Handy–Bessis bounds for a linear rotor in the potential −10 cos²θ + 6 cos⁶θ, with M = 3

A linear rigid rotor at an angle θ to a field has H = J² + V, with V = −10 cos²θ + 6 cos⁶θ, in units of its rotational constant. Its angular momentum about the field is M = 3, and J is not truncated. Bound the lowest level of this sector, E₀.

Bounds, including derived ones, are rounded outwards (lower ones down, upper ones up). Widths and widening factors come from the printed numbers.

Let z = cos θ, with a prime for d/dz. The lowest state has no node, so μₜ = ∫zᵗ Gψ dz, with G = (1 − z²)^(3/2), are the moments of a positive measure. For a test function Gh, (H − E)Gh = GR with
  R = (z² − 1)h″ + 8zh′ + (6z⁶ − 10z² + 12 − E)h.
At E = E₀, ∫GRψ dz = 0. Taking h = zᵗ for even t gives
  6μₜ₊₆ − 10μₜ₊₂ + [(t + 3)(t + 4) − E]μₜ − t(t − 1)μₜ₋₂ = 0
With μ₀ = 1, in terms of E, μ₂ and μ₄,
  μ₆ = (−12 + E + 10μ₂)/6
  μ₈ = (2 − 30μ₂ + Eμ₂ + 10μ₄)/6
  μ₁₀ = (−60 + 5E + 86μ₂ − 168μ₄ + 3Eμ₄)/18
  μ₁₂ = (1100 − 102E + E² − 1200μ₂ + 20Eμ₂ + 280μ₄)/36
  μ₁₄ = (−3408 + 224E + 14420μ₂ − 486Eμ₂ + 3E²μ₂ − 5640μ₄ + 60Eμ₄)/108

Their Hankel matrix must be positive, also when weighted by 1 − z². For instance,
  μ₂μ₆ − μ₄² = (−12μ₂ + Eμ₂ + 10μ₂² − 6μ₄²)/6 ≥ 0
  μ₄μ₈ − μ₆² = (−144 + 24E − E² + 240μ₂ − 20Eμ₂ + 12μ₄ − 100μ₂² − 180μ₂μ₄ + 6Eμ₂μ₄ + 60μ₄²)/36 ≥ 0
Where that fails, some h has R > 0, which the integral above forbids at E₀. At E = 10.82,
  h = z² + 1.71
  h′ = 2z
  h″ = 2
  R = 6z⁸ + 10.26z⁶ − 10z⁴ + 2.08z² + 0.0178
R is positive for −1 < z < 1, with minimum 0.018 at z = 0. As h > 0 too, the local energy E + R/h exceeds E, and E₀ > 10.82 (Barta).
At E = 12.5,
  h = −1
  h′ = 0
  h″ = 0
  R = −6z⁶ + 10z² + 0.5
R is positive for −1 < z < 1, with minimum 0.50 at z = 0. Here h < 0, so the local energy E + R/h is below E, and E₀ < 12.5.
At E = 11.06,
  h = z⁴ − 3z² − 6
  h′ = 4z³ − 6z
  h″ = 12z² − 6
  R = 6z¹⁰ − 18z⁸ − 46z⁶ + 74.94z⁴ − 8.82z² + 0.36
R is positive for −1 < z < 1, with minimum 0.090 at z ≈ ±0.250. Here h < 0, so the local energy E + R/h is below E, and E₀ < 11.06.
The table has the best bounds found as more moments are used, each with an exactly checked h. Diagonalization guides the search for E. The interval's width is relative to the first excitation energy in this sector, E₁ − E₀ ≈ 6.61.

moments up to | largest parity block | E₀ | width | seconds
z⁶ | 2 | [7.0, 12.1] | 0.77 | 0.02
z⁸ | 3 | [10.835, 11.5] | 0.10 | 0.02
z¹⁰ | 3 | [10.843, 11.01] | 0.025 | 0.03
z¹² | 4 | [10.8734, 10.884] | 0.0016 | 0.03
z¹⁴ | 4 | [10.87610, 10.87671] | 9.2×10⁻⁵ | 0.04
z¹⁶ | 5 | [10.87648, 10.876615] | 2.0×10⁻⁵ | 0.03
z²⁰ | 6 | [10.87657561, 10.87657604] | 6.5×10⁻⁸ | 0.04

With moments up to z⁸: leaving out the matrix weighted by 1 − z² widens the interval to [10.835, 12.7], by a factor of 2.8.

E₀ is concave in the coefficient of z⁶ in V, with slope ⟨z⁶⟩. The same method gives E₀ ≥ 10.8433328 at 4 and E₀ ≥ 10.9089296 at 8. The chords to E₀ ≤ 10.87657604 at 6 put ⟨z⁶⟩ in [0.01617, 0.01663], and diagonalization gives 0.01640.

Perturbation theory about the free rotor multiplies its lowest state by 1 + h₁ + h₂ + …, with
  h₁ = (1340z² − 135z⁴ − 198z⁶)/2574
  h₂ = (60355786240z² + 163713357360z⁴ − 43977139272z⁶ − 48397445811z⁸ + 5545523412z¹⁰ + 3279610620z¹²)/1620127646280
Its partial sums, of the terms as rounded, compare with the best bounds on E₀ as follows.

order | energy term | sum | (sum − nearer bound)/(E₁ − E₀)
0 and 1 | 14104/1287 ≈ 10.958818959 | 10.958818959 | 0.012
2 | ≈ −0.074507446 | 10.884311513 | 0.0012
3 | ≈ −0.007145560 | 10.877165953 | 8.9×10⁻⁵
4 | ≈ −0.000572138 | 10.876593815 | 2.7×10⁻⁶
5 | ≈ −0.000022223 | 10.876571592 | −6.1×10⁻⁷
6 | ≈ 0.000003169 | 10.876574761 | −1.3×10⁻⁷

Let E* be the lowest level for M = 4. With test functions (1 − z²)² h,
  R = (z² − 1)h″ + 10zh′ + (6z⁶ − 10z² + 20 − E)h
  6μₜ₊₆ − 10μₜ₊₂ + [(t + 4)(t + 5) − E]μₜ − t(t − 1)μₜ₋₂ = 0
  μ₆ = (−20 + E + 10μ₂)/6
  μ₈ = (2 − 42μ₂ + Eμ₂ + 10μ₄)/6
  μ₁₀ = (−100 + 5E + 86μ₂ − 216μ₄ + 3Eμ₄)/18
At E = 19.05,
  h = z² + 2.12
  h′ = 2z
  h″ = 2
  R = 6z⁸ + 12.72z⁶ − 10z⁴ + 1.75z² + 0.014
R is positive for −1 < z < 1, with minimum 0.014 at z = 0. Also h > 0, so E* > 19.05.
At E = 19.2,
  h = z⁴ − 3z² − 7
  h′ = 4z³ − 6z
  h″ = 12z² − 6
  R = 6z¹⁰ − 18z⁸ − 52z⁶ + 82.8z⁴ − 10.4z² + 0.4
R is positive for −1 < z < 1, with minimum 0.059 at z ≈ ±0.259. Here h < 0, so the local energy E + R/h is below E, and E* < 19.2.
Moments up to z²⁰ put E* in [19.08263686, 19.08263700], and E* − E₀ in [8.20606082, 8.20606139].